Relaxation rate of a birth–death process with saturable gain

A count n = 0, 1, 2, … rises by one at rate b(n) = 3n + 8(n + 1)/(n + 4) (division + saturable gain) and falls by one at rate d(n) = 6n (decay). Bound the generator's gap Δ, with no cut-off on n.

Bounds are rounded outwards (lower ones down, upper ones up), and the constant B in Hardy's inequality is rounded up. Percentages come from the printed bounds.

For any observable f, the differences f(n+1) − f(n) decay under a tridiagonal matrix whose row n is −d(n), a(n) = b(n) + d(n+1), −b(n+1). Constants drop out, so its lowest level is Δ. A positive trial vector with successive ratios v(n) gives Chen's Barta-type bound Δ ≥ inf κ(n), κ = a(n) − d(n)/v(n−1) − b(n+1)v(n).
With v = 1, κ = (3n² + 27n + 36)/[(n + 4)(n + 5)], and runs 1.8, 2.2, 17/7, 18/7, 8/3, 41/15, …. Its least value is at n = 0, so Δ ≥ 9/5.

From π(n+1)/π(n) = b(n)/d(n+1), the equilibrium π runs 0.580, 0.193, 0.10, 0.055, 0.031, 0.018, 0.010, 0.0056, 0.0032, …, with median 0. Hardy's inequality gives Δ ≥ 1/(4B), where B is the largest product of a tail's probability and the resistance Σ1/(πb) between it and the median. From the unrounded π, the largest is 0.227 × 1.70 for n ≥ 2. So Δ ≥ 1/(4 × 0.386) ≥ 0.647.

To force κ ≥ x, take p(n) = b(n+1)v(n) from the pivots p(n) = a(n) − x − b(n)d(n)/p(n−1):
n | b | d | a | p at x = 2.31, rounded down | at 2.32, up
0 | 2 | 0 | 8 | 5.69 | 5.68
1 | 6.2 | 6 | 18.2 | 9.352 | 9.331
2 | 10 | 12 | 28 | 12.85 | 12.82
3 | 95/7 | 18 | 263/7 | 16.25 | 16.2
4 | 17 | 24 | 47 | 19.58 | 19.5
5 | 61/3 | 30 | 169/3 | 22.86 | 22.74
6 | 23.6 | 36 | 65.6 | 26.12 | 25.92
7 | 295/11 | 42 | 823/11 | 29.38 | 29.05
8 | 30 | 48 | 84 | 32.67 | 32.12
9 | 431/13 | 54 | 1211/13 | 36.04 | 35.1
10 | 254/7 | 60 | 716/7 | 39.56 | 37.94
11 | 39.4 | 66 | 111.4 | – | 40.55
12 | 42.5 | 72 | 120.5 | – | 42.72
13 | 775/17 | 78 | 2203/17 | – | 44.04
14 | 146/3 | 84 | 416/3 | – | 43.53
15 | 983/19 | 90 | 2807/19 | – | 38.45
16 | 54.8 | 96 | 156.8 | – | 17.66
17 | 405/7 | 102 | 1161/7 | – | −170.6
As p(10) ≥ b(11), continue with v = 1. Then κ(11 + j) − 2.31 ≥ (69j² + 2139j + 14160)/[100(j + 15)(j + 16)] ≥ 0, so Δ ≥ 2.31. The pivot −170.6 shows that a finite block has a level at or below 2.32, so Δ ≤ 2.32.

The same two tests, with x optimized:
pivots kept | tail v | Δ ≥ | Δ ≤ | width over the best upper bound | seconds
4 | 1 | 2.19 | 3.35 | 50% | 0.06
7 | 1 | 2.290 | 2.61 | 14% | 0.06
11 | 1 | 2.3132 | 2.366 | 2.3% | 0.05
15 | 1 | 2.31587 | 2.3234 | 0.33% | 0.05
19 | 1 | 2.31614 | 2.31705 | 0.039% | 0.05
22 | 1 | 2.31616 | 2.31634 | 0.0078% | 0.06
26 | 1 | 2.31616 | 2.31619 | 0.0013% | 0.06

So 2.31616 ≤ Δ ≤ 2.31619, a width of 0.0013% of the upper bound. Hardy reaches 28% of that bound, and v = 1 reaches 78%. The test function n has ⟨b⟩/Var n ≈ 5.63/2.41, about 1.01 times that bound (uncertified).